Error bounds on the dipole moment μ_z of triplet CCS

CCS is linear, in the order C–C′–S along z. It has C–C′ = 1.32 Å and C′–S = 1.58 Å. Ĥ is the Coulomb Hamiltonian of 8 electrons (20 more are frozen) in 9 orbitals: 2π⁴ 9σ² 3π² of Hartree–Fock (ROHF) in cc-pVDZ, and the 4 virtual combinations closest to the STO-3G space. Its rounded integrals define a finite-basis problem, not the continuum one. Energies are in mEh, with totals counted from E(ROHF) = −473.114 Eh. The spin-averaged Fock levels are 2π −494 (59% on S), 9σ −482 (89% on C), 3π −209 (49% on C), 4π 276 (47% on C), 10σ 419 (48% on S) and 11σ 949. Percentages are uncertified weights of orbitals on atoms and, below, of vectors in excitations i → a of the ROHF determinant (only the largest are listed).

ψ is the lowest of 1902 ³A₂ states (in C₂v), and A is the dipole moment μ_z, Σqz over all charges q, about the centre of nuclear charge (in D). Operators are projected on these states. Enclose ⟨A⟩ in ψ from the means E, a and standard deviations σ, Δ of Ĥ, A in trial states φ: configuration interaction truncated by excitation rank. A sharp floor under the second level may be used. Bounds are rounded outwards. Widths are taken from the printed bounds; other table entries, intermediate steps and diagnostics use unrounded values.

As an exception, ratios quoted in the text come from the printed numbers. Bounds on sin θ are rounded up, and the worst-case cos θ down.

The one-electron matrix of A has the rounded eigenvalues −4.49 (×2), −1.95, 2.99 (×2), 5.83, 9.16 (×2), 10.96, and the frozen electrons add −20.66. Filling the unrounded ones from either end with 5 up spins and 3 down spins gives A₋ = −36.6 ≤ A ≤ A₊ = 46.8. Shell by shell, ROHF gives −20.655 (frozen electrons) − 4×1.158 (2π) + 2×9.971 (9σ) + 2×3.636 (3π) ≈ 1.93. The determinant's Δ² = 2×4.20² (3π → 4π) + 2×4.19² (2π → 3π) + 2×2.05² (9σ → 10σ) + 4×0.809² (2π → 4π) + 2×1.13² (9σ → 11σ) ≈ 9.16², and its σ² = 284² is 19% 2π² → 4π², 10% 2π 9σ → 4π 11σ and 9.9% 2π² → 3π 4π. The second ³A₂ level (89% 2π → 3π), rounded down, is β = 35. A verified Cholesky factorization of Ĥ − β plus a rank-one term proves that only ψ lies below it (this step needs the whole matrix, and is not timed below).

Write ψ = φ cos θ + χ sin θ, with χ ⊥ φ. Any admixture of levels above β adds to the spread of φ's energy, so (Temple, Eckart) tan θ ≤ σ/(β − E), which for CISD is 87.99/(35 + 74.3): at worst, sin θ = 0.6271 and cos θ = 0.7789. If B ⪰ 0 has mean b in φ, Cauchy–Schwarz gives ⟨B⟩ ≥ ⟨ψ|B|φ⟩²/b ≥ (b cos θ − Δ sin θ)²/b for a positive bracket (Weinhold). Here a = 3.06 and Δ = 7.418. For B = A + 36.6 the bracket is 39.66×0.7789 − 7.418×0.6271 = 26.24, so ⟨A⟩ ≥ −36.6 + 26.24²/39.66 ≈ −19.3. For B = 46.8 − A the bracket is 43.74×0.7789 − 7.418×0.6271 = 29.42, so ⟨A⟩ ≤ 46.8 − 29.42²/43.74 ≈ 27.1.

The same steps for each trial state, with the milliseconds taken to find it, give:
φ | dimension | ms | E | σ | a | Δ | sin θ ≤ | lower | upper
ROHF | 1 | <0.1 | 0.0 | 284 | 1.93 | 9.16 | 0.993 | A₋ | A₊
CIS | 17 | 0.2 | −9.4 | 272 | 2.66 | 8.51 | 0.987 | A₋ | A₊
CISD | 145 | 0.9 | −74.3 | 88.0 | 3.06 | 7.42 | 0.628 | −19.3 | 27.1
CISDT | 625 | 15 | −77.2 | 59.0 | 2.99 | 7.18 | 0.466 | −11.3 | 18.2
CISDTQ | 1332 | 170 | −78.8 | 12.2 | 3.02 | 7.14 | 0.107 | 1.0 | 5.1
CISDTQ5 | 1782 | 390 | −78.8 | 2.81 | 3.01 | 7.14 | 0.0248 | 2.63 | 3.40
CISDTQ56 | 1896 | 460 | −78.8 | 0.0507 | 3.015 | 7.14 | 0.000446 | 3.008 | 3.022

The ROHF value, 1.9284, is first excluded by CISDTQ5, and CISDTQ56 proves that correlation in this space raises ⟨A⟩ by 1.079 to 1.094 D. ⟨A⟩ is positive, as CISDTQ is the first to prove, so that the C end is the negative one. The width at CISDTQ56 is 1.3% of 1.08, the distance from ROHF's 1.93 to the uncertified true 3.01.

Diagonalization (uncertified) gives E₀ = −78.84 and ⟨A⟩ = 3.0148, and locates the slack. For some of the trial states, the table compares the bound on sin θ that an exact E₀ would allow with the true value, and then shows what the error χ is made of and how much it changes ⟨A⟩:
φ | E − E₀ | Eckart's √((E − E₀)/(β − E₀)) | true sin θ | χ | unsigned cosine of χ and (A − a)φ | linear term, sin 2θ ⟨χ, Aφ⟩ | ⟨A⟩ − a
CISD | 4.5 | 0.20 | 0.060 | 64% triples | 0.043 | −0.038 | −0.041
CISDT | 1.7 | 0.13 | 0.031 | 89% quadruples | 0.050 | 0.022 | 0.021
CISDTQ | 0.057 | 0.023 | 0.0050 | 93% 5-fold excitations | 0.032 | −0.0023 | −0.0023
CISDTQ5 | 0.0021 | 0.0043 | 0.00076 | 98% 6-fold excitations | 0.0030 | 3.2×10⁻⁵ | 3.3×10⁻⁵

At CISDT, the bound on sin θ is 15 times the truth: it allows for an error only 114 above E₀, while the root-mean-square excitation is 1880. For CISDT, (A − a)φ is 87% singles and χ mainly quadruples, and taking the two as parallel overstates the linear term 20-fold.

With CISDTQ56's sin θ ≤ 0.000446, other observables are bounded too:
observable | range | ROHF | a | Δ | lower | upper
inverse-distance sum at C, Σ1/r over the active electrons, with r measured from the C nucleus (in a₀⁻¹) | [1.94, 6.34] | 3.5817 | 3.63097 | 0.362 | 3.63064 | 3.63129
spatial extent, Σr² over the 8 active electrons, about the centre of nuclear charge (in a₀²) | [42.2, 125] | 91.664 | 91.537 | 9.12 | 91.528 | 91.545

Varying C–C′, with new orbitals, CISDTQ56 gives:
C–C′ | β − E | σ | sin θ ≤ | range | a | Δ | lower | upper
1.10 Å | 108 | 0.0339 | 0.000314 | [−36, 42.9] | 3.8596 | 6.55 | 3.8555 | 3.8638
1.32 Å | 114 | 0.0507 | 0.000446 | [−36.6, 46.8] | 3.015 | 7.14 | 3.008 | 3.022
1.50 Å | 130 | 0.0924 | 0.000712 | [−37.4, 49.9] | 2.926 | 7.64 | 2.914 | 2.937
1.80 Å | 163 | 0.141 | 0.000866 | [−39.6, 55.6] | 3.683 | 8.07 | 3.668 | 3.697
2.10 Å | 176 | 0.0299 | 0.000170 | [−41, 63] | 3.8869 | 7.79 | 3.8842 | 3.8896

So ⟨A⟩ is lower at 1.50 Å than at any other value shown.